Smearing bounds for an electron gas in two bands

Point charges Z fill space on a rigid background of charge density −3/(4πr_s³), with Coulomb forces, in Hartree units. We bound the ground-state energy per particle, ε, at r_s = 0.15, 2, 10 and 30.

Species | Fixed share | Z | Principal masses | Statistics
A | 0.4 | 1 | 1 | Fermi, six flavours
B | 0.6 | 1 | 5, 5, 25 | Fermi, eight flavours

Bounds are rounded outwards (lower ones down, upper ones up), and each species' trial energy is rounded up. Gaps come from the printed numbers.

Following Lieb and Narnhofer, smear each charge over a radius R, with a share Q(y) of it within yR. By Newton's theorem that lowers the repulsion, and with the self-energies Z²α/R added the electrostatic energy is positive. Here α = (1 + ∫₀¹Q²/y² dy)/2. The background costs ZβR²/(2r_s³) more, with β = ∫₀¹y² dQ. The best R = r_s∛(Zα/β) bounds the potential energy by −cZ^(5/3)/r_s, where c = (3/2)∛(α²β).

(a) The density ∝ (1 + 2y³)/y² has Q = (2/3)y + (1/3)y⁴, so Q²/y² = 4/9 + (4/9)y³ + (1/9)y⁶. Then 2α = 1 + 4/9 + 1/9 + 1/63 = 11/7, and β = 2/9 + 2/9 = 4/9. So ∛(α/β) = 1.209 and c ≤ 0.9748.

(b) The density ∝ (1 + 2y)(1 − y)/y has Q = (3/2)y² + y³ − (3/2)y⁴, so Q²/y² = (9/4)y² + 3y³ − (7/2)y⁴ − 3y⁵ + (9/4)y⁶. Then 2α = 1 + 3/4 + 3/4 − 7/10 − 1/2 + 9/28 = 227/140, and β = 3/4 + 3/5 − 1 = 7/20. So ∛(α/β) = 1.323 and c ≤ 0.9191.

(c) The density ∝ (1 + 5y³)(1 − y²)/y has Q = (14/15)y² − (7/15)y⁴ + (28/15)y⁵ − (4/3)y⁷, so Q²/y² = (196/225)y² − (196/225)y⁴ + (784/225)y⁵ + (49/225)y⁶ − (952/225)y⁷ + (784/225)y⁸ + (56/45)y⁹ − (224/45)y¹⁰ + (16/9)y¹². Then 2α = 1 + 196/675 − 196/1125 + 392/675 + 7/225 − 119/225 + 784/2025 + 28/225 − 224/495 + 16/117 = 2019703/1447875, and β = 7/15 − 14/45 + 4/3 − 28/27 = 61/135. So ∛(α/β) = 1.156 and c ≤ 0.9053.

The uniform ball has α = β = 3/5 and c = 9/10, the best of these. Ideal Fermi seas, with the masses' geometric mean, bound the kinetic energy by (0.4 × 0.28838 + 0.6 × 0.036485)/r_s² = 0.13724/r_s². From above, fermions take the best of a Fermi sea, a polarized one and a polarized determinant of Gaussians on a bcc lattice. The species are either mixed but independent, or apart in neutral domains, and the table has each one's energy per particle.

r_s | 0.15 | 2 | 10 | 30
ε ≥, (a) | −0.400 | −0.4531 | −0.09611 | −0.03235
ε ≥, (b) | −0.028 | −0.4253 | −0.09054 | −0.03049
ε ≥, (c) | 0.064 | −0.4184 | −0.08916 | −0.03003
ε ≥, uniform balls | 0.099 | −0.4157 | −0.08863 | −0.02985
A mixed | 11.257 (sea) | −0.0449 (sea) | −0.03611 (crystal) | −0.01623 (crystal)
B mixed | 0.086 (sea) | −0.2213 (crystal) | −0.06147 (crystal) | −0.02248 (crystal)
ε ≤, mixed | 4.555 | −0.1507 | −0.05132 | −0.01998
A apart | 21.492 (sea) | −0.0260 (sea) | −0.04255 (crystal) | −0.02074 (crystal)
B apart | 0.459 (sea) | −0.2456 (crystal) | −0.07142 (crystal) | −0.02636 (crystal)
ε ≤, apart | 8.873 | −0.1577 | −0.05987 | −0.02411
best gap/(0.9/r_s) | 74% | 57% | 32% | 19%

With each species in its own neutral domain, the kinetic bound becomes 0.24325/r_s², so ε ≥ 4.811 at r_s = 0.15. That exceeds the upper bound, so there they don't separate in that way.